Weighted cluster bounds for the extended Hubbard model on the diamond-decorated square lattice at n = 3/5

Spin-½ electrons move on an infinite two-dimensional lattice with sites A, B, C, D and E in each cell. Each cell's bonds, with the far end's cell offset in brackets, are A–B, A–C, A–D, A–E, B–A(1,0), C–A(1,0), D–A(0,1), E–A(0,1). Coordination numbers are 8 for A, and 2 for B, C, D and E.

  H = Σ_bonds [−t T_ij + V n_i n_j] + Σ_sites U d_i,

with T_ij = Σ_σ (c†_iσ c_jσ + h.c.), n_i = n_i↑ + n_i↓ and d_i = n_i↑ n_i↓. Here t = 1, V = 3 and U = 5. There are n = 3/5 electrons per site, or 3 per cell, and e is the ground-state energy per site. How well do clusters of 2 to 9 sites bound e from below?

Bounds are rounded outwards (lower ones down, upper ones up), and levels are rounded down unless marked “about”. Unless stated otherwise, gaps and percentages come from the printed numbers.

Single bonds. Sharing each site's terms equally among its bonds writes H − μ Σ n_i, with μ = 2, as a sum of two-site operators h.
  8 per cell (1 = A, 2 = B): h = −T_12 + 3 n_1 n_2 + 0.625 d_1 + 2.5 d_2 − 0.25 n_1 − n_2. Its covalent and two ionic singlets form [[1.75, −√2, −√2], [−√2, 0.125, 0], [−√2, 0, 0.5]]. With N = 0 to 4 electrons the lowest levels are 0, −0.625 − 0.125√73 ≥ −1.6931, −1.1106, 5.6875 − 0.0625√337 ≥ 4.5401 and 12.625.
A cell has ⟨Σ n_i⟩ = 3, so e ≥ [8 × (−1.6931) + 2 × 3]/5 ≥ −1.5090.

Upper bounds come from trial states. Uncorrelated sites, filled at random so as to minimize just the on-site terms, have energy 1.728. A Hartree–Fock state in a doubled cell (local spins up to 0.49, hardly any net spin, densities that differ by up to 0.80 on equivalent sites) gives e ≤ −0.1276. Separate strips holding 7/8 of the bonds, in matrix-product states of bond dimension 50, give e ≤ −0.0910. Large domains of trial states with densities 1/5 and 4/5 give e ≤ −0.1980. A gap is the distance from a lower bound to −0.1980, relative to the energy 1.728 + 0.1980 = 1.9260 gained over the uncorrelated sites.

Anderson's clusters. Averaging a ground state over the lattice's symmetries keeps its energy and gives equivalent terms equal means. The equivalent sites are B ~ C ~ D ~ E. So if a cluster operator h has the same total coefficient, for each type of term, as one cell of H − μ Σ n_i, then 5e − 3μ = ⟨h⟩, which is at least the lowest level λ of h over all sectors of particle number and Sᶻ. Each bound has its own best μ, and a cluster's means refer to a mixture of the lowest states of h with the right density. The table gives the lower bound on e when each total is shared equally, and when the shares are optimized. Sites are named by position, so B10 is site B of cell (1,0).
row | sites | shape | bonds | largest sector | equal weights | optimized | gap | seconds
(a) | A00 B00 C00 | path | 2 | 9 | −0.9257 | −0.9257 | 38% | <0.1
(b) | A00 B00 A10 | path | 2 | 9 | −1.0223 | −1.0223 | 43% | <0.1
(c) | A00 B00 C00 A10 | 4-ring | 4 | 36 | −0.8358 | −0.8358 | 33% | <0.1
(d) | A00 B00 C00 D00 A10 | 4-ring, one dangling site | 5 | 100 | −0.6601 | −0.5876 | 20% | 0.2
(e) | A00 B00 C00 D00 E00 A01 | 4-ring, two dangling sites | 6 | 400 | −0.5573 | −0.4659 | 14% | 0.3
(f) | A00 B00 C00 D00 A01 A10 | 4-ring, two dangling sites | 6 | 400 | −0.7518 | −0.5798 | 20% | 0.4
(g) | A00 B00 C00 D00 E00 A01 A10 | two 4-rings | 8 | 1225 | −0.5917 | −0.4521 | 13% | 1
(h) | A00 B00 C00 D00 E00 A01 B01 A10 | two 4-rings, one dangling site | 9 | 4900 | −0.5495 | −0.4457 | 13% | 5
(i) | A01 B01 C01 A10 D10 E10 A11 B11 | two 4-rings, one dangling site | 9 | 4900 | −0.5355 | −0.3818 | 9.5% | 5
(j) | A00 B00 C00 D00 E00 A01 B01 C01 A10 | two 4-rings, two dangling sites | 10 | 15876 | −0.5101 | −0.4278 | 12% | 33
With equal weights (f) and (g) each lose to some smaller cluster. Optimized, (e) with 6 sites beats every equal-weight row.

Number the sites as listed, from 1. Row (d) has bonds 12 13 14 25 35. Its optimized weights, at μ = 1.42, round to
  h = −4.69(T_12 + T_13)/2 − 2.58 T_14 − 0.73(T_25 + T_35)/2 + 3.88 d_1 + 1.12 d_5 + 14.4(d_2 + d_3)/2 + 5.6 d_4 + 13.14(n_1 n_2 + n_1 n_3)/2 + 6.34 n_1 n_4 + 4.52(n_2 n_5 + n_3 n_5)/2 + 0.29 n_1 − 1.71 n_5 − 4.44(n_2 + n_3)/2 − 1.24 n_4.
With 0, 1, 2, … electrons the lowest levels are about 0.00, −5.19, −7.197, −7.199, −5.85, −0.89, 3.80, 13.16, 23.04, 62.90, 106.80. The proved minimum gives e ≥ [−7.1987 + 1.42 × 3]/5 ≥ −0.5878. A separate certificate, not shown, has less rounded coefficients, and its own minimum over all particle numbers gives −0.5876.

Row (e) has bonds 12 13 14 15 46 56. Its optimized weights, at μ = 1.27, round to
  h = −3.69(T_12 + T_13)/2 − 3.7(T_14 + T_15)/2 − 0.61(T_46 + T_56)/2 + 4.12 d_1 + 0.88 d_6 + 8.87(d_2 + d_3)/2 + 11.13(d_4 + d_5)/2 + 9.7(n_1 n_2 + n_1 n_3)/2 + 10.96(n_1 n_4 + n_1 n_5)/2 + 3.34(n_4 n_6 + n_5 n_6)/2 − 0.17 n_1 − 1.1 n_6 − 1.69(n_2 + n_3)/2 − 3.39(n_4 + n_5)/2.
The levels are about 0.00, −4.51, −6.145, −6.139, −6.136, −4.07, −0.99, 2.64, 6.45, 13.62, 20.99, 62.57, 108.30. The proved minimum gives e ≥ [−6.1449 + 1.27 × 3]/5 ≥ −0.4670. A separate certificate with less rounded coefficients gives −0.4659.

Row (i) has bonds 12 13 27 37 45 46 57 67 78. In its certificate, at μ = 1.1, h is the sum over rows of the coefficient times the average of the operators.
operators | equal share | mean at equal shares (uncertified) | optimized coefficient, rounded
T_ij, total −8:
  T_12, T_13, T_45, T_46 | 4/9 | 0.84 | −0.81
  T_27, T_37, T_57, T_67 | 4/9 | 0.32 | −5.68
  T_78 | 1/9 | 0.38 | −1.51
d_i on A, total 5:
  d_1, d_4 | 2/3 | 0.05 | 0.04
  d_7 | 1/3 | 0.01 | 4.96
d_i on B, C, D and E, total 20:
  d_2, d_3, d_5, d_6 | 4/5 | 0.01 | 16.93
  d_8 | 1/5 | 0.001 | 3.07
n_i n_j, total 24:
  n_1 n_2, n_1 n_3, n_4 n_5, n_4 n_6 | 4/9 | 0.08 | 3.29
  n_2 n_7, n_3 n_7, n_5 n_7, n_6 n_7 | 4/9 | 0.04 | 17.03
  n_7 n_8 | 1/9 | 0.05 | 3.68
n_i on A, total −1.1:
  n_1, n_4 | 2/3 | 0.40 | −0.53
  n_7 | 1/3 | 0.15 | −0.57
n_i on B, C, D and E, total −4.4:
  n_2, n_3, n_5, n_6 | 4/5 | 0.64 | −3.96
  n_8 | 1/5 | 0.79 | −0.44
The levels are about 0.00, −3.96, −5.205, −5.207, −5.210, −5.210, −4.64, −2.69, −1.22, 0.36, 3.00, 7.67, 12.69, 17.69, 22.71, 63.88, 110.00. The proved minimum gives e ≥ [−5.2104 + 1.1 × 3]/5 ≥ −0.3821. A separate certificate with less rounded coefficients gives −0.3818. Equal weights let ⟨T_12⟩ exceed ⟨T_27⟩ by 0.52, and the optimum brings both to about 0.41.

Reweighting (i) gains 0.1537, or 46% of its gap at equal weights. By the unrounded bounds of separate runs, reweighting only T_ij gives 61% of that gain, only n_i gives 21%, only n_i n_j gives 6% and only d_i gives 6%. Reweighting all but T_ij gives 35%, all but n_i gives 99%, all but n_i n_j gives 76% and all but d_i gives 86%.

The gap 0.1838 of (i) splits among the terms of H by the difference of their uncertified means:
term | coefficient per site | mean in the bound | in the best trial state | part of the gap
T_ij | −1.6 | 0.4136 | 0.1987 | 0.344
d_i on A | 1 | 0.0322 | 0.0055 | −0.027
d_i on B, C, D and E | 4 | 0.0044 | 0.0019 | −0.010
n_i n_j | 4.8 | 0.0480 | 0.0223 | −0.123

Result: −0.3818 ≤ e ≤ −0.1980, a gap of 9.5%. The lower bound comes from the separate certificate for row (i). The best single-domain mean-field energy found, −0.1276, is too high by 0.0704 to 0.2542.